Levels of a power-law potential in two dimensions, bounded by its classical partition function

In the continuum in two dimensions, H = −∇² + V(r) (ħ = 1, mass ½), with V(r) = r^(5/3). Bound the lowest level E for |m| = 0, 1, 2, 4, 7, 9 and 10, from integrals of the Boltzmann factor e^(−tV). Errors, in brackets, are relative to the kinetic energy.

Bounds are rounded outwards (lower ones down, upper ones up). Errors come from the printed numbers, unless stated otherwise.

Dividing out r^|m| makes each of these levels a ground state in D = 2 + 2|m| dimensions. There the classical partition function is Z = cJ/t^(D/2), with J = ∫r^(D−1) e^(−tV) dr and c = 2^(1−D)/Γ(D/2). Golden–Thompson gives e^(−tE) ≤ Z for every t (Symanzik's bound). One can instead bound the kinetic energy by the density's entropy (log-Sobolev), and then use Gibbs' variational principle. That raises the bound to E ≥ (D ln(e/2) − ln Z)/t, which is exact for an oscillator. For comparison, Hardy's inequality gives E ≥ min[V + 0.25(D − 2)²/r²]. From above, ψ = e^(−tV/2) has the energy ⟨V⟩ + 0.25t²⟨V′²⟩, where V′ = 5r^(2/3)/3. Integrals are enclosed in interval arithmetic, and errors are measured from the middle of a validated node count's interval.

For m = 0, D = 2, c = 1/2, J = 3Γ(6/5)/(5t^(6/5)) and 1.92547 < E < 1.92548, with a kinetic energy near 0.875.
- Symanzik, at t = 1.5: J ≈ 0.3387 and ln Z ≈ −2.181, so E ≥ 1.454 (54%).
- Log-Sobolev, at t = 1.14: J ≈ 0.470747, so tE is at least about 0.61371 + 1.57761, and E ≥ 1.9222 (0.37%). Numerically, Gibbs' step causes 78% of the unrounded error.
- The trial state, at t = 1.14: ⟨V⟩ ≈ 1.0526 and ⟨V′²⟩ ≈ 2.72428, so E ≤ 1.938 (1.4%).

The log-Sobolev bound in the other sectors:
|m| | c | t | J | ln Z | lower
1 | 1/8 | 1.2 | 0.481168 | −3.17562 | 3.6691 (0.24%)
2 | 1/64 | 1.24 | 1.02808 | −4.77652 | 5.3368 (0.17%)
4 | 1/12288 | 1.29 | 15.6241 | −7.94077 | 8.5343 (0.11%)
7 | 1/165150720 | 1.34 | 5373.35 | −12.67452 | 13.1225 (0.070%)
9 | 1/190253629440 | 1.37 | 547848 | −15.90598 | 16.0898 (0.057%)
10 | 1/7610145177600 | 1.38 | 6794860 | −17.47174 | 17.5525 (0.053%)

The other two lower bounds, the trial state's upper bound, and the true level with its uncertified kinetic energy:
|m| | Hardy | Symanzik | trial state | E between | ⟨T⟩
1 | 1.99 (101%) | 2.77 (54%) | 3.687 (0.83%) | 3.67306 and 3.67307 | 1.67
2 | 3.74 (66%) | 4.03 (54%) | 5.355 (0.58%) | 5.34089 and 5.34090 | 2.43
4 | 7.02 (39%) | 6.45 (54%) | 8.553 (0.37%) | 8.53853 and 8.53854 | 3.88
7 | 11.68 (24%) | 9.92 (54%) | 13.141 (0.24%) | 13.12670 and 13.12671 | 5.97
9 | 14.68 (19%) | 12.17 (54%) | 16.108 (0.19%) | 16.09400 and 16.09401 | 7.32
10 | 16.15 (18%) | 13.27 (54%) | 17.570 (0.17%) | 17.55669 and 17.55670 | 7.98

Hardy beats Symanzik for |m| = 4, 7, 9 and 10, but never beats log-Sobolev here.